The lowest band of a two-dimensional electron in a stepped magnetic field

H = −∂²/∂x² + (−i∂/∂y − A(x))² acts in the continuum plane. The field B = A′ is 1 for x < 0, 0 for 0 < x < 1 and 1 for x > 1, and A(0) = 0. Enclose E, the bottom of the spectrum.

Bounds are rounded outwards (lower ones down, upper ones up), and the least values of G and the parabolas' minima are rounded down. Gaps come from the printed numbers.

Here A = x, 0 and x − 1 in turn. For ψ = e^(iky)f(x), the potential for f is (A − k)², with lowest level E(k). The commutator of the two velocities gives H ≥ B ≥ 0. Keeping some kinetic energy, H ≥ −0.4375∂²/∂x² + 0.75B, a potential with steps 0.75, 0 and 0.75 whose spectrum starts above 0.541.

From above, take f = 6 + x − x² on −2 < x < 3, and 0 elsewhere.
x | ∫f² | ∫f′² | ∫Af² | ∫A²f²
−2 to 0 | 496/15 | 62/3 | −292/15 | 1808/105
0 to 1 | 1141/30 | 1/3 | 0 | 0
1 to 3 | 496/15 | 62/3 | 292/15 | 1808/105
The best k is ⟨A⟩ = 0, with energy 0.4000 + 0.3306 − 0, so E ≤ 0.731.

At k = 0, for any continuous F, expanding ∫(f′ + Ff)² ≥ 0 bounds E(k) by the least of G = F′ − F² + A².
x | F | G | least
below −1 | −0.26 + 0.9x | 0.8324 + 0.468x + 0.19x² | 0.544
−1 to −0.75 | −0.28 + 0.88x | 0.8016 + 0.4928x + 0.2256x² | 0.534
−0.75 to −0.5 | −0.28 + 0.88x | 0.8016 + 0.4928x + 0.2256x² | 0.558
−0.5 to −0.25 | −0.32 + 0.8x | 0.6976 + 0.512x + 0.36x² | 0.531
−0.25 to 0 | −0.33 + 0.76x | 0.6511 + 0.5016x + 0.4224x² | 0.552
0 to 0.25 | −0.33 + 0.64x | 0.5311 + 0.4224x − 0.4096x² | 0.531
0.25 to 0.5 | −0.31 + 0.56x | 0.4639 + 0.3472x − 0.3136x² | 0.531
0.5 to 0.75 | −0.31 + 0.56x | 0.4639 + 0.3472x − 0.3136x² | 0.547
0.75 to 1 | −0.34 + 0.6x | 0.4844 + 0.408x − 0.36x² | 0.532
1 to 1.25 | −0.42 + 0.68x | 1.5036 − 1.4288x + 0.5376x² | 0.557
1.25 to 1.5 | −0.42 + 0.68x | 1.5036 − 1.4288x + 0.5376x² | 0.554
1.5 to 1.75 | −0.36 + 0.64x | 1.5104 − 1.5392x + 0.5904x² | 0.530
1.75 to 2 | −0.22 + 0.56x | 1.5116 − 1.7536x + 0.6864x² | 0.544
above 2 | −1.1 + x | 0.79 + 0.2x | 1.190
So E(0) ≥ 0.530, against an uncertified estimate of 0.598. That is weaker than the commutator bound.

Outside −2.5 ≤ k ≤ 2.5, |A − k| ≥ 2.5 for 0 ≤ x ≤ 1. Any zero of A − k then has 2.5 magnetic lengths of uniform field on each side. Cut out with Neumann ends, that oscillator starts above 0.98|B|, and the potential is higher everywhere else, so E(k) ≥ 0.98. In between, E(k) − k² is a minimum of functions linear in k, so it's concave and lies above its chords. Fine step potentials bound E(k) at each node:
k | E(k) ≥ | parabola below E back to the last node (rounded) | its minimum
−2.5 | 0.999 | – | –
−1.8 | 0.992 | k² + 4.2900k + 5.4740 | 0.872 at −2.15
−1.2 | 0.934 | k² + 2.9033k + 2.9780 | 0.870 at −1.45
−0.5 | 0.698 | k² + 1.3629k + 1.1294 | 0.665 at −0.68
−0.2 | 0.615 | k² + 0.4233k + 0.6597 | 0.614 at −0.21
−0.1 | 0.602 | k² + 0.1700k + 0.6090 | 0.602 at −0.1
0 | 0.597 | k² + 0.0500k + 0.5970 | 0.596 at −0.03
0.1 | 0.602 | k² − 0.0500k + 0.5970 | 0.596 at 0.03
0.2 | 0.615 | k² − 0.1700k + 0.6090 | 0.602 at 0.1
0.5 | 0.698 | k² − 0.4233k + 0.6597 | 0.614 at 0.21
1.2 | 0.934 | k² − 1.3629k + 1.1294 | 0.665 at 0.68
1.8 | 0.992 | k² − 2.9033k + 2.9780 | 0.870 at 1.45
2.5 | 0.999 | k² − 4.2900k + 5.4740 | 0.872 at 2.15
The weakest stretch, −0.1 to 0, gives E ≥ 0.596.

Finite elements at k = 0 give E ≤ 0.597706. Adding nodes where the bound is weakest, with each E(k) bounded to five places:
nodes | weakest k | lower | gap/max abs(B) | seconds
2 | 0.00 | −5.3 | 5.9 | 0.8
4 | 1.17 | −0.8 | 1.4 | 1
7 | −1.82 | 0.543 | 0.055 | 2
11 | −0.18 | 0.5956 | 0.0021 | 3
16 | 0.01 | 0.59759 | 1.2e-4 | 5
17 | −0.003 | 0.597662 | 4.4e-5 | 5
With 17 nodes, the parabolas stay above the unrounded upper bound outside [−0.03, 0.03], so any minimizing k lies there.

At k = 0, ⟨x⟩ ≈ 0.50, ⟨(A − k)²⟩ ≈ 0.229 and E″ ≈ 0.89, and the regions hold 0.2780, 0.4441 and 0.2779 of the state (uncertified). The band dips at least 0.402 below the bulk Landau level 1.